Grand potential of free fermions on the stacked kagome lattice with two types of bond at T = 1

The infinite stacked kagome lattice has sites A, B and C in each cell (r₁,r₂,r₃). With a bare letter meaning cell 0, the bonds of type 1 are the translates of A–A(0,0,1), A–B, A–C, B–B(0,0,1), B–C and C–C(0,0,1); those of type 2 are the translates of A–B(−1,0,0), A–C(0,−1,0) and B–C(1,−1,0). Spinless fermions hop with the one-particle matrix h, whose elements are −2 on type 1 and −1 on type 2, at zero chemical potential. With Boltzmann's constant 1, bound W = −T ln 2 − Ω, where Ω is the grand potential per site.

Bounds are rounded outwards (lower ones down, upper ones up), and the gaps between them come from the printed numbers.

Over h's eigenvalues ε, Ω = ⟨ε⟩/2 − T⟨ln 2cosh(ε/2T)⟩. So W is the mean of g(x) = ln cosh((1/2)√x) over the spectrum of x = h². As a sum of T ln(1 + x/ν²) over Matsubara frequencies ν, g has derivatives of alternating sign. The largest absolute row sum of h is 10, so x ≤ 100.

Summing the squares in a row of hᵏ gives the diagonal of h²ᵏ.
h²: 4×2² + 2×1² = 18; h⁴: 18² + 4×8² + 8×4² + 8×2² + 2×1² = 742; h⁶: 2×84² + 2×80² + 2×43² + 8×24² + 18² + 20×12² + 2×8² + 14×6² + 6×4² + 6×2² = 39174.

For k = 0, 1, …, the moments mₖ = ⟨xᵏ⟩ begin 1, 18, 742, 39174, 2383382, 160293798, 11619113590, 890955517190. The means of (100 − x)xᵏ begin 82, 1058, 35026, 1534018, 78044402, 4410266210.

A Gauss, Radau or Lobatto rule replaces the spectrum by a few weighted nodes with the same moments up to order K, fixing none, one or both ends of x's range as nodes. The others are the roots of a polynomial that is orthogonal under the weight which vanishes at those ends. The rule integrates a Hermite interpolant of g, whose remainder has one sign, so rules with a node at 0 give lower bounds and the others upper bounds.
K = 1: Lobatto gives (41/50) g(0) + (9/50) g(100), so W ≥ 0.775.
   Gauss gives g(18), so W ≤ 1.443.
K = 2: Radau gives (209/371) g(0) + (162/371) g(371/9), so W ≥ 1.099.
   Radau gives 0.9415 g(529/41) + (209/3571) g(100) ≈ 1.064 + 0.252, so W ≤ 1.316.
K = 3: Lobatto gives 0.50042 g(0) + 0.47774 g(33.106) + 0.021840 g(100) ≈ 0 + 1.0448 + 0.0941, so W ≥ 1.138.
   Gauss, from the roots of 209x² − 12909x + 77284, gives 0.7666 g(6.717) + 0.233446 g(55.0482) ≈ 0.5174 + 0.7043, so W ≤ 1.222.
K = 4: Radau, from the roots of 19321x² − 1729221x + 29233396, gives 0.4257 g(0) + 0.4612 g(22.63) + 0.1131 g(66.87) ≈ 0 + 0.781 + 0.384, so W ≥ 1.165.
   Radau, from the roots of 27387x² − 1386437x + 6190162, gives 0.6942 g(4.949) + 0.2948 g(45.68) + 0.01100 g(100) ≈ 0.3622 + 0.7922 + 0.0474, so W ≤ 1.202.
K = 5: Lobatto, from the roots of x² − 72.798x + 960.12, gives 0.3826 g(0) + 0.4335 g(17.30) + 0.17726 g(55.498) + 0.006630 g(100) ≈ 0 + 0.6078 + 0.5375 + 0.0286, so W ≥ 1.173.
   Gauss, from the roots of 155545x³ − 18005778x² + 487631053x − 1510391508, gives 0.6205 g(3.548) + 0.3252 g(35.83) + 0.05428 g(76.38) ≈ 0.242 + 0.749 + 0.200, so W ≤ 1.191.

Gaps are relative to the last row's midpoint, W ≈ 1.18, and some odd K are skipped.
K | W ≥ | W ≤ | gap/W
6 | 1.1787 | 1.1866 | 0.67%
7 | 1.1803 | 1.1841 | 0.32%
8 | 1.1813 | 1.1832 | 0.16%
10 | 1.18202 | 1.18245 | 0.036%
12 | 1.18217 | 1.18229 | 0.010%
14 | 1.182216 | 1.182243 | 0.0023%
These rules and 14 exact moments took 0.4 s. The high-temperature series begins with about 2.2500 − 3.8646 + 13.602 − 62.806 ≈ −50.82, with growing terms. At K = 8, knowing only x ≤ 200 gives W ≤ 1.1837, and having no ceiling W ≤ 1.1841, which multiply the gap by 1.3 and 1.5.

The derivatives of ½√x tanh(√x/2T) and of √x alternate too. At K = 14, the first gives the energy −1.60124 ≤ ⟨H − μN⟩ ≤ −1.60098 per site, hence for the entropy s = (⟨H − μN⟩ − Ω)/T, 0.27412 ≤ s ≤ 0.27442. The second gives −1.738 ≤ Ω ≤ −1.693 at T = 0.